Quantum bond vibrations in the dication of azulene, C₁₀H₈²⁺

In a Su–Schrieffer–Heeger model without Coulomb terms, 8 π electrons in all, each of spin ½, move on 10 carbon atoms, bonded along 1–2–3–4–5–6–7–8–9–10–1, 4–8. The one-electron matrix h has −t on each of the 11 bonds, and each t is the coordinate of its own untruncated oscillator, with the potential (t − 1)²/κ and the quantum ω. In units of an unstrained bond's hopping, κ = 0.8 and ω = 0.05. Enclose the ground energy E, counted from the free oscillators' zero-point energy.

Bounds are rounded outwards (lower ones down, upper ones up), and both terms of a bond's energy are rounded so as to lower it. The tables' gaps come from the printed numbers.

At t = 1, det(x + h) = (x⁴ + x³ − 3x² − x + 1)(x⁶ − x⁵ − 7x⁴ + 5x³ + 13x² − 6x − 4). The occupied Hückel levels are −2.310, −1.652, −1.356, −0.887, which before rounding give −12.409. A Lewis structure that doubles 1–10, 2–3, 4–5, 6–7, at t = 1.8, gives E ≤ −4·2.8 = −11.2.

At any geometry the electrons' energy is at least −tr|X| − 2μ, with X = h − μ, and tr|X| ≤ tr(A + XA⁻¹X)/2 for every matrix A > 0. That is quadratic in the t's, so H lies above a set of softened harmonic oscillators. For μ = 0 and a diagonal A, each atom adds −A/2. A bond gains −ct², with c the mean of 1/A on its two atoms, and its ground energy is −c/(1 − κc) + (ω/2)(√(1 − κc) − 1).
A = 2.3, as in McClelland's bound, gives E ≥ −10·1.15 − 11(0.6667 + 0.0049) = −18.8876. Better, take A = 2.2 on the eight atoms with two bonds and 2.6 on the two atoms with three bonds:
six bonds of type 2–2: c = 5/11, 1 − κc = 7/11, energy −0.7143 − 0.0051
four bonds of type 2–3: c = 60/143, 1 − κc = 95/143, energy −0.6316 − 0.0047
one bond of type 3–3: c = 5/13, 1 − κc = 9/13, energy −0.5556 − 0.0042
So E ≥ −(8·2.2 + 2·2.6)/2 − 6·0.7194 − 4·0.6363 − 1·0.5598 = −18.8214.

From above, relaxing the bonds to t = 1 + κp, with p the bond order, moves the levels to −3.30, −2.45, −1.97, −1.48, at an elastic cost of 3.002. From the unrounded levels, that determinant gives E ≤ −15.382, and mixing in states with one phonon and one electron–hole pair gives E ≤ −15.409 (30 ms). The unrounded levels' HOMO–LUMO gap goes from 0.410 to 0.940. The tables give upper minus lower bound relative to the upper bound's gain over Hückel, here 3.000. The choice A = |X|, with μ at the Fermi level, makes the inequality exact at one geometry. At the relaxed one its diagonal is 2.08, 2.03, 2.05, 2.26, 1.79, 2.05, 1.79, 2.26, 2.05, 2.03. The first two rows are worked above, and the last bound is a separate certificate with a full matrix A.
A | E ≥ | gap
a number | −18.8876 | 116%
by number of bonds | −18.8214 | 114%
|X| with every t ≈ 1.45 | no bound: the oscillators are unstable | undefined
|X| at the relaxed geometry | no bound: the oscillators are unstable | undefined
optimized (0.2 s) | −15.507 | 3.3%

The optimized A leaves frequencies of 0.14, 0.28, 0.53, 0.57, 0.58, 0.64, 0.64, 0.68, 0.74, 0.75, 0.78 times ω. Against the determinant it loses 0.125, 5.8% of that in the potential's minimum and 94.2% in zero-point energy, while the phonon admixture gains 0.027. Uncertified:
bonds | Hückel p | relaxed t | mean t in the lower bound
1–2, 1–10 | 0.64 | 1.52 | 1.51
2–3, 9–10 | 0.56 | 1.45 | 1.46
3–4, 8–9 | 0.67 | 1.55 | 1.53
4–5, 7–8 | 0.31 | 1.20 | 1.23
4–8 | 0.54 | 1.44 | 1.41
5–6, 6–7 | 0.66 | 1.54 | 1.52

one change | range of relaxed t | E ≥, relaxed A | E ≥, optimized A | E ≤ | gap
ω = 0.03 | as above | unstable | −15.460 | −15.398 | 2.1%
ω = 0.3 | as above | unstable | −16.031 | −15.517 | 17%
ω = 0.5 | as above | unstable | −16.400 | −15.585 | 26%
ω = 1 | as above | unstable | −17.216 | −15.718 | 45%
κ = 0.1 | 1.03 to 1.07 | −12.798 | −12.798 | −12.782 | 4.3%
κ = 0.2 | 1.06 to 1.13 | −13.185 | −13.185 | −13.155 | 4.0%
κ = 0.3 | 1.09 to 1.20 | −13.572 | −13.571 | −13.529 | 3.8%
κ = 1.2 | 1.27 to 1.83 | unstable | −17.094 | −16.921 | 3.8%
κ = 1.5 | 1.31 to 2.04 | unstable | −18.313 | −18.060 | 4.5%